Weighted clusters for a compass–Heisenberg-type model on the triangle-decorated square lattice, K = (1, 1, 1), J = 0.1

Spins 1/2 with Pauli matrices σ = (X, Y, Z) sit on the infinite square lattice with an extra site joined to both ends of every bond. Its 2D cell has three sites (A, B1, B2), and A(1,0) is A shifted by (1,0) cells. Each cell's six bonds form three symmetry classes:
class 1, K₁ = 1: x-bond A–A(1,0); y-bond A–A(0,1) (original bonds, making a connected net)
class 2, K₂ = 1: x-bond A–B2(0,−1); y-bond A–B1 (making three-site paths)
class 3, K₃ = 1: x-bond A–B1(−1,0); y-bond A–B2 (making three-site paths)
H = Σ K σᵞᵢσᵞⱼ + J Σ σᵢ·σⱼ counts each bond once, with J = 0.1. Here γ is the bond's own axis. Bound the ground-state energy per site, e.

Bounds are rounded outwards (lower ones down, upper ones up). Unless stated otherwise, gaps and percentages come from the printed numbers.

Let k₁, k₂, k₃ be the means of ⟨σᵞσᵞ⟩ over each class and c₁, c₂, c₃ those of ⟨σ·σ⟩ over each class. Then e = (2/3)k₁ + (2/3)k₂ + (2/3)k₃ + (1/15)c₁ + (1/15)c₂ + (1/15)c₃. A symmetry that permutes the bonds' axes permutes X, Y and Z with them, by a rotation that includes time reversal if the permutation is odd. One bond is diagonal in Bell states, with levels −1.3, −0.9, 1.1, 1.1. Term by term, e ≥ −2 × 1.3 = −2.6000.

Any state bounds e from above. These repeat a unit along the given cell vectors, perhaps with commuting or disjoint gates on top, so that interval arithmetic can evaluate them on the infinite lattice.
optimized unit | repeated by | e ≤
24 unentangled spins | (2,2) (2,−2) | −1.0696
six spins with 12 commuting gates exp(−iθSᶻSᶻ), one a bond, in local axes | (1,1) (1,−1) | −1.1547
one 12-site cluster | (2,0) (1,−2) | −1.1397
one 12-site cluster joined by two 4-site gates | (2,0) (1,−2) | −1.1716

For Anderson's cluster bound, spread one cell's total couplings, 2 for k₁, 2 for k₂, 2 for k₃, 0.2 for c₁, 0.2 for c₂ and 0.2 for c₃, over the matching terms in a cluster, to make an operator W. Averaged over its symmetry copies, ⟨W⟩ = 3e in the ground state, so e ≥ λ/3 for its lowest eigenvalue λ. The weights can be tuned, and other terms added with weights that cancel over equivalent places, since neither changes that average. These are five of 46 clusters tried with tuned weights, each the best trade-off of bound and simplicity in its size range, except V, picked as a weaker contrast:
I, A with four of its eight neighbours: A, B2, B1(−1,0), A(−1,0), A(0,1)
II, A with six of its eight neighbours: A, B2, B1(−1,0), A(−1,0), A(0,1), B1, B2(0,−1)
III, A with its eight neighbours: A, B1, B2(0,−1), A(1,0), A(0,−1), B2, B1(−1,0), A(−1,0), A(0,1)
IV, A with its eight neighbours and two further sites: A, B1, B2(0,−1), A(1,0), A(0,−1), B2, B1(−1,0), A(−1,0), A(0,1), B2(1,0), B1(−1,−1)
V, a class-1 square with six of its 20 neighbours and one further site: A, A(1,0), A(1,1), A(0,1), A(−1,1), A(0,2), A(−1,2), B1, B2(1,0), B2, B1(0,1)

The table has certified lower bounds on e, with the number of free weights in brackets. The gap is from a row's best bound to the best trial state's energy, relative to that energy's magnitude, 1.1716.
cluster | sites | bonds by class | equal weights | tuned weights | added pair terms | added four-site terms | gap | seconds
I | 5 | 2+2+2 | −1.3656 | none free | none free | none free | 17% | <0.1
II | 7 | 2+4+2 | −1.4047 | −1.2579 (2) | −1.2509 (4) | none free | 6.8% | 0.1
III | 9 | 4+4+4 | −1.3448 | −1.2433 (6) | −1.2360 (15) | not run | 5.5% | 0.5
IV | 11 | 4+4+6 | −1.3159 | −1.2374 (8) | −1.2295 (28) | not run | 4.9% | 4
V | 11 | 8+4+4 | −1.4005 | −1.2883 (10) | −1.2777 (36) | not run | 9.1% | 7
On IV, tuned weights close 54% of the gap from −1.3159 and added pair terms 5.5%. The 9 sites of III beat the 11 of V by 0.0417.

Number the sites of IV from 1 to 11. Each row's terms share its weight evenly.
for | terms | equal weight | mean in a ground state of that W | tuned weight
k₁ | 1–4, 1–5 | 1 | −0.561 | 0.655
k₁ | 1–8, 1–9 | 1 | −0.586 | 1.345
k₂ | 1–2, 1–3 | 1 | −0.562 | 1.222
k₂ | 6–9, 7–8 | 1 | −0.721 | 0.778
k₃ | 1–6, 1–7 | 2/3 | −0.570 | 1.449
k₃ | 2–4, 3–5 | 2/3 | −0.620 | 0.304
k₃ | 4–10, 5–11 | 2/3 | −0.658 | 0.247
c₁ | 1–4, 1–5 | 0.1 | −0.645 | 0.019
c₁ | 1–8, 1–9 | 0.1 | −0.966 | 0.181
c₂ | 1–2, 1–3 | 0.1 | 0.107 | −0.094
c₂ | 6–9, 7–8 | 0.1 | 0.870 | 0.294
c₃ | 1–6, 1–7 | 1/15 | −0.333 | 0.182
c₃ | 2–4, 3–5 | 1/15 | −0.701 | 0.018
c₃ | 4–10, 5–11 | 1/15 | −2.312 | 0
Equal weights let c₃ be −2.312 on 4–10 but −0.333 on the equivalent 1–6. Tuning gives these two terms the weights 0 and 0.091, and both means become −1.206 in a mixture of the tuned W's lowest states. With these rounded weights, interval Cholesky factorization proves W ≥ −3.7121, so e ≥ −1.2374.

That optimum still tells apart operators that the lattice makes equivalent. Added terms equalize the sets (a) and (b) in turn, each the best of up to four tried, using two of the 20 further free weights.
set | added terms | mean just before its turn | weight
(a) | X₃X₈, Y₂Y₉ | 0.595 | 0.09
(a) | X₉X₁₀, Y₈Y₁₁ | 0.390 | −0.09
(b) | X₄X₉, Y₅Y₈ | −0.257 | −0.04
(b) | X₅X₈, Y₄Y₉ | −0.204 | 0.04
The 14 earlier weights are now 0.618, 1.382, 1.279, 0.721, 1.405, 0.31, 0.285, 0.064, 0.136, −0.076, 0.276, 0.183, 0.019, −0.002. With this rounding, W ≥ −3.7053, so e ≥ −1.2351, a gain of 0.0023. With unrounded weights, the two steps bring 84% and 16% of the gain. The table's −1.2295 comes from a separate certificate, with all 28 free weights tuned to seven decimals.

The best lower bound is the table's entry for IV with added pair terms, whose certificate isn't printed. So −1.2295 ≤ e ≤ −1.1716, which is 0.1020 to 0.1599 below the unentangled state's −1.0696. Diagonalizing 15 sites with periods (2,−1) (1,2) gives an uncertified −1.0898, which the upper bound rules out for the infinite lattice.
uncertified mean | optimum of cluster IV | best trial state | difference × coefficient in e
k₁ | −0.5474 | −0.4950 | 0.0349
k₂ | −0.5858 | −0.5557 | 0.0201
k₃ | −0.5872 | −0.5821 | 0.0034
c₁ | −0.3754 | −0.0243 | 0.0234
c₂ | 0.0729 | 0.0133 | −0.0040
c₃ | −0.9348 | −1.2360 | −0.0201
The last column adds up to 0.0577, which differs from cluster IV's gap of 0.0579 owing to rounding.

Retuning cluster IV, without added terms, at other values of J gives these bounds, beside some of its uncertified means:
J | e ≥ | c₁ | c₂ | c₃
−0.5 | −1.2387 | 0.62 | 0.88 | 0.78
−0.3 | −1.0633 | −0.41 | 0.40 | 0.14
−0.1 | −1.1052 | −0.89 | 0.21 | 0.03
0.3 | −1.4440 | −0.16 | −0.23 | −1.43
0.5 | −1.7115 | −0.31 | −0.49 | −1.34
0.9 | −2.3122 | −0.38 | −0.67 | −1.27
Used as a trial state at another J, the original ground state has energy e + ((2/3)c₁ + (2/3)c₂ + (2/3)c₃)(J − 0.1), which can't be below that row's bound. Since e ≤ −1.1716, J = 0.5 gives (2/3)c₁ + (2/3)c₂ + (2/3)c₃ ≥ (−1.7115 + 1.1716)/0.4 ≥ −1.350 and J = −0.1 gives (2/3)c₁ + (2/3)c₂ + (2/3)c₃ ≤ (−1.1052 + 1.1716)/(−0.2) ≤ −0.332.